Casimir bounds for V₁₀ as an open chain of 10

Sites 1, 7, 9 are V³⁺ (s = 1); sites 2…6, 8, 10 are V⁴⁺ (s = 1/2). H = Σ J Sᵢ·Sⱼ over 9 bonds (model values, cm⁻¹):
J = 200 on 2–3, 3–4, 4–5, 5–6
J = 20 on 1–2, 6–7, 7–8, 8–9, 9–10
Bound E₀, the lowest of its 3456 energies, by splitting H into solvable pieces.

Bounds are rounded outwards (lower ones down, upper ones up). Gaps, the slack and its shares come from the printed numbers.

If H is a sum of pieces, E₀ is at least the sum of their lowest eigenvalues. S(A) sums the spins on the sites A, so S(A)² = Σ s(s+1) + 2Σ Sᵢ·Sⱼ. Two such spins of sizes a and b, coupled to c (written a ⊗ b → c), have S(A)·S(B) = [c(c+1) − a(a+1) − b(b+1)]/2.

Minimizing each bond, E₀ ≥ −5×20×(1/2)×(1 + 1) − 4×200×(1/2)×(1/2 + 1) = −700. That would need S₂·S(1,3) = −1 − 0.75 = −1.75, below its minimum −1.25.

A star is a site with some of its neighbours. A linear program shares the couplings among stars:
  20 S₂·S(1,3) ≥ −20×(1/2)×(3/2 + 1) = −25
  180 S₃·S(2,4) ≥ −180×(1/2)×(1 + 1) = −180
  20 S₄·S(3,5) ≥ −20×(1/2)×(1 + 1) = −20
  180 S₅·S(4,6) ≥ −180×(1/2)×(1 + 1) = −180
  20 S₆·S(5,7) ≥ −20×(1/2)×(3/2 + 1) = −25
  20 S₈·S(7,9) ≥ −20×(1/2)×(2 + 1) = −30
  20 S₉·S₁₀ ≥ −20×(1/2)×(1 + 1) = −20
Pairs in several pieces get their full J: 180 + 20 = 200 on 2–3, 3–4, 4–5, 5–6. So E₀ ≥ −25 − 180 − 20 − 180 − 25 − 30 − 20 = −480.

Any state's mean energy bounds E₀ from above. A collinear state with 2, 4, 6, 8, 10 down satisfies every bond and gives −4×50 − 5×10 = −250. In a coupled state Sᵢ acts as gᵢS(A) (projection theorem), with g = 1 at first. Joining A to B adds the energy K times the product S(A)·S(B), where K = Σ J gᵢgⱼ over the bonds between them:
  Align S(4,6) to 1: g = 1/2.
  S(4,6) with S₅, 1 ⊗ 1/2 → 1/2: product (0.75 − 2 − 0.75)/2 = −1, K = 2×200×(1/2) = 200, energy −200; g scales by (2 − 1)/0.75 = 4/3 and −1/3.
  S₉ with S₁₀, 1 ⊗ 1/2 → 1/2: product (0.75 − 2 − 0.75)/2 = −1, K = 20, energy −20; g scales by (2 − 1)/0.75 = 4/3 and −1/3.
  S₂ with S(4,5,6), 1/2 ⊗ 1/2 → 1: product (2 − 0.75 − 0.75)/2 = 0.25, K = 0, energy 0; g scales by 1/2 and 1/2.
  S₇ with S(9,10), 1 ⊗ 1/2 → 3/2: product (3.75 − 2 − 0.75)/2 = 0.5, K = 0, energy 0; g scales by (2 + 0.5)/3.75 = 2/3 and 1/3.
  S(7,9,10) with S₈, 3/2 ⊗ 1/2 → 1: product (2 − 3.75 − 0.75)/2 = −1.25, K = 20×(2/3) + 20×(4/9) = 200/9, energy −250/9; g scales by (3.75 − 1.25)/2 = 5/4 and −1/4.
  S₁ with S(7,8,9,10), 1 ⊗ 1 → 2: product (6 − 2 − 2)/2 = 1, K = 0, energy 0; g scales by 1/2 and 1/2.
  S(2,4,5,6) with S₃, 1 ⊗ 1/2 → 1/2: product (0.75 − 2 − 0.75)/2 = −1, K = 200×(1/2) + 200×(1/3) = 500/3, energy −500/3; g scales by (2 − 1)/0.75 = 4/3 and −1/3.
  S(1,7,8,9,10) with S(2…6), 2 ⊗ 1/2 → 3/2: product (3.75 − 6 − 0.75)/2 = −1.5, K = 20×(1/2)×(2/3) + 20×(5/12)×(4/9) = 280/27, energy −140/9.
So E₀ ≤ −200 − 20 − 250/9 − 500/3 − 140/9 = −430, with S = 3/2.

method | certified E₀ | relative gap to −450.77
9 bonds | ≥ −700.00 | 55%
+ 8 stars | ≥ −480.00 | 6.5%
+ mixtures of S(A)², S(B)², S(A)·S(B) (3 s) | ≥ −480.00 | 6.5%
SDP, ⟨O†O⟩ ≥ 0 for O linear in the spins (45 moments, <0.1 s) | ≥ −722.48 | 60%
SDP, O quadratic (786 moments, 0.5 s) | ≥ −451.42 | 0.14%
collinear | ≤ −250.00 | 45%
coupled | ≤ −430.00 | 4.6%
diagonalization (blocks ≤ 207, <0.1 s) | −450.78 to −450.77 | 0

Uncertified ⟨Sᵢ·Sⱼ⟩ in the ground state (coupled state in brackets): −0.489 (−0.500) on 1–2, −0.555 (−0.500) on 2–3, −0.404 (−0.333) on 3–4, −0.397 (−0.500) on 4–5, −0.562 (−0.500) on 5–6, −0.441 (−0.278) on 6–7, −0.721 (−0.833) on 7–8, −0.715 (−0.556) on 8–9, −0.983 (−1.000) on 9–10. The last split's slack, −450.77 + 480 = 29.23, divides among its pieces by how far their means in that state (from unrounded correlations) exceed their minima:
piece | mean | minimum | share
180 S₃·S(2,4) | −172.7 | −180 | 25%
180 S₅·S(4,6) | −172.7 | −180 | 25%
20 S₆·S(5,7) | −20.1 | −25 | 17%
20 S₂·S(1,3) | −20.9 | −25 | 14%
20 S₄·S(3,5) | −16.0 | −20 | 14%
20 S₈·S(7,9) | −28.7 | −30 | 4%
20 S₉·S₁₀ | −19.67 | −20 | 1%

Diagonalization finds S = 3/2 for the ground state. It puts other total spins, led by 1/2, above −446.57, so at least 4.2 cm⁻¹ higher.